Four estimates tested against bounds for hard-core bosons on a graph of five sites and six bonds

The bonds ⟨ij⟩ are 1–2, 1–3, 2–3, 2–4, 3–4, 3–5. N bosons, at most one to a site, have H = Σ [V nᵢnⱼ − t(bᵢ†bⱼ + bⱼ†bᵢ)]. On which side of the lowest eigenvalue E₀ do the usual estimates from three moments of a state φ fall?
  (a) N = 3; t = 1; V = 1; φ is built from a configuration of lowest energy
  (b) N = 3; t = 2 on 1–3, 3–4 and 3 elsewhere; V = −4 on 3–5, 2 on 1–2, 2–4 and 6 elsewhere; φ is built from a configuration of lowest energy

Bounds are rounded outwards (lower ones down, upper ones up), while estimates and Ritz values are rounded to the nearest. Percentages come from the rounded numbers as printed.

(a) No off-diagonal element is positive, so by Perron–Frobenius some ground state is nonnegative and has every symmetry. Up to the site permutation (1 4), the amplitudes (with their weights) are ψ₁ on 11100 (2), ψ₂ on 11010 (1), ψ₃ on 11001 (2), ψ₄ on 10110 (1), ψ₅ on 10101 (2), ψ₆ on 10011 (1), ψ₇ on 01101 (1). The weight w counts the configurations that share an amplitude. H is symmetric for the squared norm Σ wψ², and ⟨H⟩ = Σ wψ(Hψ)/Σ wψ². On the amplitudes, H acts as
  (Hψ)₁ = 3ψ₁ − ψ₂ − ψ₃ − ψ₄
  (Hψ)₂ = −2ψ₁ + 2ψ₂ − ψ₄
  (Hψ)₃ = −ψ₁ + ψ₃ − ψ₅ − ψ₆ − ψ₇
  (Hψ)₄ = −2ψ₁ − ψ₂ + 2ψ₄ − ψ₆
  (Hψ)₅ = −ψ₃ + 2ψ₅ − ψ₆ − ψ₇
  (Hψ)₆ = −2ψ₃ − ψ₄ − 2ψ₅
  (Hψ)₇ = −2ψ₃ − 2ψ₅ + 2ψ₇

φ = (0, 0, 0, 0, 0, 1, 0) has Hφ = (0, 0, −1, −1, −1, 0, 0) and H²φ = (2, 1, 0, −2, −1, 5, 4). Its means of H, H² and H³ are 0, 5, 4, so its energy is η = 0, with variance σ² = 5 and third central moment κ = 4. In the span of φ and Hφ, the Ritz values are η + y ± √(y² + σ²) with y = κ/(2σ²), here 2/5 ± √(4/25 + 5) ≈ −1.872, 2.672, and φ's squared overlap with the lower state is p = [1 + y/√(y² + σ²)]/2 ≈ 0.588.

For any positive ψ, the lowest level is a weighted average of the entry-by-entry ratios Hψ/ψ, as the overlap of ψ with that nonnegative ground state shows. So the least ratio is a lower bound (Barta), while ⟨H⟩ is an upper bound. ψ = (10, 9, 29, 17, 22, 47, 23) gives Hψ = (−25, −19, −73, −42, −55, −119, −56), with ratios of about −2.5, −2.11, −2.52, −2.47, −2.5, −2.53, −2.43. The least gives E₀ ≥ −119/47 ≥ −2.5320, and ⟨H⟩ = (−500 − 171 − 4234 − 714 − 2420 − 5593 − 1288)/(200 + 81 + 1682 + 289 + 968 + 2209 + 529) = −7460/2979 ≤ −2.5041.

Hence −2.5320 ≤ E₀ ≤ −2.5041, a gap of 1.1% of the trial energy's depth below the best unsymmetrized configuration (at 0). Numerically (uncertified) E₀ ≈ −2.5050, so the lower bound has 97% of the slack.

Set against that enclosure, the estimates from φ (with the Ritz values and p unrounded) are
  Weinstein, η − σ: −2.236, above E₀
  Temple, η − σ²/(β − η) with the upper Ritz value for β: −1.872, above E₀
  Davidson, which multiplies the lower Ritz value's gain on η by 2 − p: −2.643, below E₀
  connected moments, η − σ⁴/κ: −6.250, below E₀
Temple's formula has returned the lower Ritz value, an upper bound: it needs a β that is at most the second level. Weinstein's interval η ± σ always holds some level, but here not the lowest.

(b) Now
  (Hψ)₁ = 14ψ₁ − 2ψ₂ − 3ψ₃ − 3ψ₄
  (Hψ)₂ = −4ψ₁ + 4ψ₂ − 3ψ₄
  (Hψ)₃ = −3ψ₁ + 2ψ₃ − 3ψ₅ − 3ψ₆ − 2ψ₇
  (Hψ)₄ = −6ψ₁ − 3ψ₂ + 12ψ₄ − 3ψ₆
  (Hψ)₅ = −3ψ₃ + 2ψ₅ − 2ψ₆ − 3ψ₇
  (Hψ)₆ = −6ψ₃ − 3ψ₄ − 4ψ₅
  (Hψ)₇ = −4ψ₃ − 6ψ₅ + 2ψ₇

φ = (0, 0, 0, 0, 0, 1, 0) has Hφ = (0, 0, −3, −3, −2, 0, 0) and H²φ = (18, 9, 0, −36, 5, 35, 24). Its means of H, H² and H³ are 0, 35, 88, so η = 0, with σ² = 35 and κ = 88. The Ritz values are 44/35 ± √(1936/1225 + 35) ≈ −4.791, 7.305, and p ≈ 0.604.

ψ = (8, 6, 40, 12, 37, 56, 40) gives Hψ = (−56, −44, −303, −90, −278, −424, −302), with ratios of about −7, −7.33, −7.575, −7.5, −7.51, −7.57, −7.55. The least gives E₀ ≥ −7.575, and ⟨H⟩ = (−896 − 264 − 24240 − 1080 − 20572 − 23744 − 12080)/(128 + 36 + 3200 + 144 + 2738 + 3136 + 1600) ≤ −7.5465.

Hence −7.575 ≤ E₀ ≤ −7.5465, a gap of 0.38% of the trial energy's depth below the best unsymmetrized configuration (at 0). Numerically E₀ ≈ −7.5468, so the lower bound has 99% of the slack.

Set against that enclosure, the estimates from φ (with the Ritz values and p unrounded) are
  Weinstein: −5.916, above E₀
  Temple: −4.791, above E₀
  Davidson: −6.689, above E₀
  connected moments: −13.920, below E₀